⁶⁰Cu in the p3/2–f5/2–p1/2 shell model with a contact force, spin 2

⁶⁰Cu is modelled as one proton and three neutrons outside an inert ⁵⁶Ni core, in the finite basis of the orbits 1p3/2, 0f5/2 and 1p1/2 at ε = 0, 0.8 and 1.1 MeV. They interact only through the contact force −C b³ δ(r₁ − r₂), for oscillator orbitals of length b, with C = 80 MeV for pairs of isospin 0 and 50 MeV for isospin 1. Bound E, the lowest of the 87 levels with spin I = 2.

Bounds are rounded outwards (lower ones down, upper ones up). Gaps come from the printed numbers.

Diagonal elements of the interaction V, in MeV:
p3/2–p3/2, J = 0…3: −1.80, −1.73, −0.36, −1.73
p3/2–f5/2, J = 1…4: −1.97, −0.78, −0.41, −0.78 (T = 0) and 0, −0.12, 0, −0.39 (T = 1)
p3/2–p1/2, J = 1, 2: −2.88, −1.73 (T = 0) and 0, −0.72 (T = 1)
f5/2–f5/2, J = 0…5: −1.82, −1.58, −0.42, −0.89, −0.17, −1.39
f5/2–p1/2, J = 2, 3: −0.44, −1.10 (T = 0) and −0.41, 0 (T = 1)
p1/2–p1/2, J = 0, 1: −0.90, −1.44
Between J = 0 pairs in p3/2, f5/2, p1/2, V ≈ [−1.80, −0.84, −1.27; −0.84, −1.82, −0.59; −1.27, −0.59, −0.90].

Average over all determinants of protons (p3/2)¹, neutrons (p3/2)³. Pair counts times means of the unrounded V, isospin 0 then 1, are 1.875·(−1.729) + 4.125·(−0.600) for p3/2–p3/2. With Σε = 0, this centroid, taken without regard to spin, is −5.72.

H is the sum over 6 pairs of V + (ε₁ + ε₂)/3, whose lowest eigenvalues, with their (J, T), are at least −4.308 (1, 0), −3.080 (0, 1), −2.283 (1, 0) and −1.765 (3, 0). So E ≥ 6·(−4.308) ≥ −25.85. By Yang's bound one pair state holds at most 4·22/(2·24) = 11/6 pairs, so filling the multiplets gives E ≥ (11/2)·(−4.308) + (1/2)·(−3.080) ≥ −25.24.

Minimizing ⟨H⟩ over two-body density matrices that obey necessary conditions gives a lower bound. Coupled to good angular momentum, the matrix has 63 entries, with ⟨I²⟩ = 6 (which fixes the spin only on average) and ⟨T²⟩ ≥ 2. D, Q and G require ⟨O†O⟩ ≥ 0 for O = aa, a†a† and a†a, and T1 and T2 require ⟨O†O + OO†⟩ ≥ 0 for a†a†a† and a†a†a, in blocks labelled by the rank and isospin of O. Where a row's optimum clearly violates a block not yet imposed, one is named. The last row gives up isospin averaging, to fix exactly Z = 1 valence proton.
conditions | blocks, largest size | E ≥ | gap | violated eigenvalue | time
D | 10, 5 | −15.71 | 267% | G(1, 0): −0.46 | 40 ms
DQ | 20, 5 | −15.71 | 267% | G(1, 0): −0.46 | 60 ms
DG | 22, 8 | −12.08 | 134% | T2(3/2, 1/2): −0.072 | 90 ms
DQG | 32, 8 | −12.08 | 134% | T2(3/2, 1/2): −0.072 | 0.1 s
+T1 | 45, 22 | −12.08 | 134% | T2(3/2, 1/2): −0.072 | 0.2 s
+T2 | 60, 66 | −11.51 | 113% | – | 1 s
+sharp Z | 64, 130 | −9.59 | 42% | – | 22 s
From above, diagonalization (303 states, 30 ms) gives −8.44. So −9.59 ≤ E ≤ −8.44 MeV, with the lower bound from the +sharp Z row, whose own certificate isn't printed. Gaps to that upper bound are shares of 2.72 MeV, the trial state's gain below the centroid.

In the trial state, the DQG certificate's squares make up its gap of 3.64 MeV (G 80%, D 20%). Of its 12 G blocks, these matter most. Listed, from unrounded values, are the lowest eigenvalue at the DQ optimum, the MeV lost if the block is dropped, its squares' value in the trial state, and the main transitions in its leading square.
block | eigenvalue | loss | value | transitions
(1, 0) | −0.46 | 2.9 | 2.55 | 38% p3/2→p3/2, 28% f5/2→f5/2, 23% p1/2→p3/2
(2, 1) | 0.004 | 0.052 | 0.30 | 51% p1/2→p3/2, 30% p3/2→p3/2, 18% p3/2→p1/2
(2, 0) | −0.33 | 0.019 | 0.04 | 44% f5/2→p3/2, 36% f5/2→p1/2, 11% p1/2→f5/2
(3, 0) | −0.33 | 0.012 | 0.01 | 94% f5/2→f5/2, 5% f5/2→p1/2

The orbits' occupations (uncertified), and the number of pairs in the fullest J = 0 isotriplet:
optimum | p3/2 | f5/2 | p1/2 | pairs
DQ | 1.86 | 1.24 | 0.90 | 4.00
DQG | 2.29 | 0.81 | 0.90 | 0.79
+T1 | 2.29 | 0.81 | 0.90 | 0.79
+T2 | 2.57 | 0.62 | 0.80 | 1.13
diagonalization | 3.24 | 0.10 | 0.66 | 0.80

With ⟨H⟩ ≤ −8.44 added, the last rung proves that the lowest state has, on average, 1.61 to 3.67 nucleons in p3/2, 0.00 to 1.67 in f5/2 and 0.07 to 1.70 in p1/2. So p3/2 holds at least 0.33 fewer than the 4 of simple filling.